Finite-size gap criteria for a qutrit chain with a matrix-product ground state

On an infinite chain with the states |0⟩, |1⟩, |2⟩, Ω has amplitudes ⋯A(s₁)A(s₂)⋯, where
A(0) = [[1,1], [−1,−2]]
A(1) = [[1,−2], [0,−1]]
A(2) = [[1,0], [1,1]]
In H = Σhᵢ, each h projects 2 adjacent sites on the kernel of their density matrix in Ω. Bound the bulk gap Δ.

All bounds are rounded outwards (lower ones down, upper ones up). The percentage width comes from the printed bounds, as does the percentage after “at least”, which is rounded down.

The entries of A(s₁)A(s₂) give the 2-site states that occur in Ω:
(1,1): |01⟩ + 2|02⟩ + 3|10⟩ + |11⟩ − |12⟩ + |20⟩ + |21⟩ + |22⟩
(1,2): −|00⟩ − 3|01⟩ + |02⟩ + 5|10⟩ − 2|12⟩ + |20⟩ − 2|21⟩
(2,1): |00⟩ − |01⟩ − 3|02⟩ + |10⟩ − |12⟩ + |21⟩ + 2|22⟩
(2,2): 3|00⟩ + 4|01⟩ − 2|02⟩ + 2|10⟩ + |11⟩ − |12⟩ − |20⟩ − 3|21⟩ + |22⟩
They span 4 of 9 dimensions. Products of length 2 span all 2×2 matrices and 3 sites have exactly 4 zero-energy states. So on any longer stretch those differ only by their end indices, and Ω is the infinite chain's only one. The range of h is the orthogonal complement, spanned by these vectors:
|00⟩ − |10⟩ − 2|12⟩ + 2|20⟩ − |22⟩
|01⟩ − |02⟩ + |10⟩ − 2|11⟩ + |20⟩ + |21⟩ − 2|22⟩
3|00⟩ − |01⟩ + |02⟩ − |11⟩ + |12⟩ + |20⟩
|00⟩ − |01⟩ + 3|11⟩ − |12⟩ − 2|20⟩ + |21⟩ − 2|22⟩
2|00⟩ + |02⟩ − 3|11⟩ − 2|12⟩ − |20⟩ + |21⟩ − |22⟩

H² is H plus anticommutators, and only those of overlapping terms can be negative. Projectors obey {h₁,h₂} ≥ −c(h₁ + h₂), where c² is the largest eigenvalue x < 1 of h₁h₂. Its distinct blocks with such an x above 0:
On the 27 states connected to |000⟩ h₁ and h₂ have ranks 15 and 15; x = 0.684
So c ≤ 0.828: H² ≥ (1 − 2c)H has coefficient −0.656 and fails.

Finite-size criteria. Let εₘ be the least nonzero level of m consecutive terms. Here ε₅ ≥ 0.1434, so for weights wⱼ the translates of (Σwⱼhⱼ)² sum to at least ε₅(Σwⱼ)²H/5, by Cauchy–Schwarz. That sum counts the products of terms n apart with weight qₙ = Σwⱼwⱼ₊ₙ. Compared with q₁H², it lacks only products of commuting terms, which are ≥ 0, and h² = h bounds its excess.
Knabe's flat weights: w = (1, 1, 1, 1, 1), q = (5, 4, 3, 2, 1), so 4H² + H ≥ (5²/5)·0.1434H, which is empty unless ε₅ > 1/5.
Gosset and Mozgunov's j(m + 1 − j): w = (5, 8, 9, 8, 5), q = (259, 224, 154, 80, 25), so 224H² + 35H ≥ (35²/5)·0.1434H, and Δ ≥ 0.000593.

The transfer map E(X) = ΣA(s)XA(s)ᵀ is [[3,−1,−1,5], [0,−2,−1,0], [0,−1,−2,0], [2,3,3,6]] on X₁₁,X₁₂,X₂₁,X₂₂. From (x + 3)(x + 1)(x − 1)(x − 8) = 0 its top eigenvalue is λ = 8, with left eigenvector L = [[22,13], [13,55]] and right R = diag(1, 1). The next in modulus is −3, so the correlation length is 1.02.

One site has density matrix [[241,114,−130], [114,217,−46], [−130,−46,158]]/616. A single mode Σₓe^(ikx)(Oₓ − ⟨O⟩)Ω is orthogonal to Ω, so Δ is at most its energy f/S, where f and S are the Fourier sums over all x of ⟨O₀†HOₓ⟩ and of the connected Cₓ = ⟨O₀†Oₓ⟩. Cₓ and S come from unrounded values:
O | ⟨O⟩ | C₀, C₁, C₂ | f | k | S | Δ ≤
|0⟩⟨0| | 241/616 | 0.238, −0.0528, 0.0144 | 0.1964 + 0.04889 cos k | π | 0.3917 | 0.377
|0⟩⟨1| | 57/308 | 0.318, 0.0220, 0.00656 | 0.415 + 0.0144 cos k | 0 | 0.374 | 1.15
|0⟩⟨2| | −65/308 | 0.212, −0.0247, 0.00602 | 0.2203 − 0.02949 cos k | π | 0.2780 | 0.899
|1⟩⟨0| | 57/308 | 0.357, 0.0220, 0.00656 | 0.441 + 0.0556 cos k | π | 0.331 | 1.17
|1⟩⟨1| | 31/88 | 0.228, −105/968, 315/7744 | 0.1085 − 0.02416 cos k | π | 405/704 | 0.231
|1⟩⟨2| | −23/308 | 0.251, 0.0460, 0.00125 | 0.292 + 0.0870 cos k | 0 | 0.347 | 1.10
|2⟩⟨0| | −65/308 | 0.347, −0.0247, 0.00602 | 0.459 − 0.0418 cos k | π | 0.413 | 1.22
|2⟩⟨1| | −23/308 | 0.347, 0.0460, 0.00125 | 0.412 + 0.0673 cos k | 0 | 0.443 | 1.09
|2⟩⟨2| | 79/308 | 0.191, 0.00503, −0.0195 | 0.16354 + 0.037831 cos k | 2π/3 | 0.21616 | 0.670
Optimizing a plane wave of one tensor B that replaces the A's on 1, 2, 3, 4, 5 sites (8, 24, 72, 216, 648 parameters, 2 s) gives Δ ≤ 0.1296, 0.12118, 0.12090, 0.12088, 0.12088 at k = π.

The lower bounds from each length follow, except Knabe's, which is never positive. A semidefinite program also finds a γ for which H² − γH splits into positive m-term pieces and positive distant products, so Δ ≥ γ.
m | largest matrix | εₘ ≥ | Gosset–Mozgunov | unknowns in the program | γ | seconds
2 | 27 | 0.1726 | none | 15 | fails (≈ −0.13) | <0.01
3 | 81 | 0.1631 | none | 276 | 0.1137 | 0.1
4 | 243 | 0.1497 | none | 3003 | 0.12063 | 8
5 | 729 | 0.1434 | 0.000593 | – | not run | 0.4

So 0.12063 ≤ Δ ≤ 0.12088, a width of 0.21% of the upper bound. The level ε₅ exceeds Δ by at least 18%.

Multiplying A(2) by t and rebuilding h gives these brackets, from γ on 3 terms and B on 4 sites:
t | correlation length | Δ
1/3 | 3.34 | 0 to 0.00183
1/2 | 2.52 | 0 to 0.00780
1 | 1.02 | 0.113 to 0.121
2 | 0.835 | 0.290 to 0.306
3 | 1.04 | 0.160 to 0.214